Local energies for the spin-3/2 XXZ model on a star with five arms

The bonds ⟨ij⟩ are 1–2, 1–3, 1–4, 1–5, 1–6. H = Σ J [SᵢˣSⱼˣ + SᵢʸSⱼʸ + Δ SᵢᶻSⱼᶻ], in the sector whose total Sᶻ is N below its maximum. Enclose the lowest eigenvalue E₀ for
  (a) N = 9; J = 4; Δ = 3
  (b) N = 9; J = 4; Δ = 1

Bounds are rounded outwards (lower ones down, upper ones up). Percentages come from the rounded numbers as printed.

(a) Turn site 1 by π about z, which reverses the sign of the transverse terms (Marshall). Label each site by its number m of steps down from Sᶻ = 3/2, and write each coefficient as ψ times the root of the product of the binomial coefficients C(3, m). No off-diagonal element is positive, so by Perron–Frobenius some ground state is nonnegative and has every symmetry. Up to the site permutations (2 3 4 5 6) and (2 3), and flipping all spins, the amplitudes (with their weights) are ψ₁ on 333000 (20), ψ₂ on 332100 (1080), ψ₃ on 331110 (1080), ψ₄ on 322200 (540), ψ₅ on 322110 (4860), ψ₆ on 321111 (2430), ψ₇ on 233100 (540), ψ₈ on 232200 (1620), ψ₉ on 232110 (9720), ψ₁₀ on 231111 (2430), ψ₁₁ on 222210 (9720), ψ₁₂ on 222111 (14580). The weight w counts the configurations that share an amplitude, times that product. H is symmetric for the squared norm Σ wψ², and ⟨H⟩ = Σ wψ(Hψ)/Σ wψ². On the amplitudes, H acts as
  (Hψ)₁ = −27ψ₁ − 54ψ₇
  (Hψ)₂ = −27ψ₂ − 6ψ₇ − 12ψ₈ − 36ψ₉
  (Hψ)₃ = −27ψ₃ − 36ψ₉ − 18ψ₁₀
  (Hψ)₄ = −27ψ₄ − 18ψ₈ − 36ψ₁₁
  (Hψ)₅ = −27ψ₅ − 12ψ₉ − 24ψ₁₁ − 18ψ₁₂
  (Hψ)₆ = −27ψ₆ − 6ψ₁₀ − 48ψ₁₂
  (Hψ)₇ = −2ψ₁ − 12ψ₂ − 11ψ₇ − 24ψ₈
  (Hψ)₈ = −8ψ₂ − 6ψ₄ − 8ψ₇ − 3ψ₈ − 24ψ₉
  (Hψ)₉ = −4ψ₂ − 4ψ₃ − 6ψ₅ − 4ψ₈ − 19ψ₉ − 12ψ₁₁
  (Hψ)₁₀ = −8ψ₃ − 6ψ₆ − 3ψ₁₀ − 32ψ₁₁
  (Hψ)₁₁ = −2ψ₄ − 12ψ₅ − 12ψ₉ − 8ψ₁₀ − 3ψ₁₁ − 12ψ₁₂
  (Hψ)₁₂ = −6ψ₅ − 8ψ₆ − 8ψ₁₁ − 27ψ₁₂
The row sums are −81, −81, −81, −81, −81, −81, −49, −49, −49, −49, −49, −49, so E₀ ≥ −81 (Gershgorin).

For any positive ψ, the lowest level is a weighted average of the entry-by-entry ratios Hψ/ψ, as the overlap of ψ with that nonnegative ground state shows. So the least ratio is a lower bound (Barta), while ⟨H⟩ is an upper bound. ψ = (5, 5, 5, 5, 5, 5, 3, 3, 3, 3, 3, 3) gives Hψ = (−297, −297, −297, −297, −297, −297, −175, −175, −175, −175, −175, −175), with ratios of about −59.4, −59.4, −59.4, −59.4, −59.4, −59.4, −58.33, −58.33, −58.33, −58.33, −58.33, −58.33. The least gives E₀ ≥ −297/5 = −59.4, and ⟨H⟩ = (−29700 − 1603800 − 1603800 − 801900 − 7217100 − 3608550 − 283500 − 850500 − 5103000 − 1275750 − 5103000 − 7654500)/(500 + 27000 + 27000 + 13500 + 121500 + 60750 + 4860 + 14580 + 87480 + 21870 + 87480 + 131220) ≤ −58.7799.

ψ = (17, 17, 17, 17, 17, 17, 10, 10, 10, 10, 10, 10) gives Hψ = (−999, −999, −999, −999, −999, −999, −588, −588, −588, −588, −588, −588), with ratios of about −58.76, −58.76, −58.76, −58.76, −58.76, −58.76, −58.8, −58.8, −58.8, −58.8, −58.8, −58.8. The least gives E₀ ≥ −294/5 = −58.8, and ⟨H⟩ = (−339660 − 18341640 − 18341640 − 9170820 − 82537380 − 41268690 − 3175200 − 9525600 − 57153600 − 14288400 − 57153600 − 85730400)/(5780 + 312120 + 312120 + 156060 + 1404540 + 702270 + 54000 + 162000 + 972000 + 243000 + 972000 + 1458000) ≤ −58.7848.

Hence −58.8 ≤ E₀ ≤ −58.7848, a gap of 0.048% of the trial energy's depth below the best unsymmetrized configuration (at −27). Numerically (uncertified) E₀ ≈ −58.7849, so the lower bound has over 99% of the slack.

(b) Now
  (Hψ)₁ = −9ψ₁ − 54ψ₇
  (Hψ)₂ = −9ψ₂ − 6ψ₇ − 12ψ₈ − 36ψ₉
  (Hψ)₃ = −9ψ₃ − 36ψ₉ − 18ψ₁₀
  (Hψ)₄ = −9ψ₄ − 18ψ₈ − 36ψ₁₁
  (Hψ)₅ = −9ψ₅ − 12ψ₉ − 24ψ₁₁ − 18ψ₁₂
  (Hψ)₆ = −9ψ₆ − 6ψ₁₀ − 48ψ₁₂
  (Hψ)₇ = −2ψ₁ − 12ψ₂ − 9ψ₇ − 24ψ₈
  (Hψ)₈ = −8ψ₂ − 6ψ₄ − 8ψ₇ − ψ₈ − 24ψ₉
  (Hψ)₉ = −4ψ₂ − 4ψ₃ − 6ψ₅ − 4ψ₈ − 17ψ₉ − 12ψ₁₁
  (Hψ)₁₀ = −8ψ₃ − 6ψ₆ − ψ₁₀ − 32ψ₁₁
  (Hψ)₁₁ = −2ψ₄ − 12ψ₅ − 12ψ₉ − 8ψ₁₀ − ψ₁₁ − 12ψ₁₂
  (Hψ)₁₂ = −6ψ₅ − 8ψ₆ − 8ψ₁₁ − 25ψ₁₂
The row sums are −63, −63, −63, −63, −63, −63, −47, −47, −47, −47, −47, −47, so E₀ ≥ −63.

ψ = (4, 4, 4, 4, 4, 4, 3, 3, 3, 3, 3, 3) gives Hψ = (−198, −198, −198, −198, −198, −198, −155, −155, −155, −155, −155, −155), with ratios of about −49.5, −49.5, −49.5, −49.5, −49.5, −49.5, −51.67, −51.67, −51.67, −51.67, −51.67, −51.67. The least gives E₀ ≥ −155/3 ≥ −51.6667, and ⟨H⟩ = (−15840 − 855360 − 855360 − 427680 − 3849120 − 1924560 − 251100 − 753300 − 4519800 − 1129950 − 4519800 − 6779700)/(320 + 17280 + 17280 + 8640 + 77760 + 38880 + 4860 + 14580 + 87480 + 21870 + 87480 + 131220) ≤ −50.9830.

ψ = (9, 9, 9, 9, 9, 9, 7, 7, 7, 7, 7, 7) gives Hψ = (−459, −459, −459, −459, −459, −459, −357, −357, −357, −357, −357, −357), and the ratios are all equal, so E₀ = −51.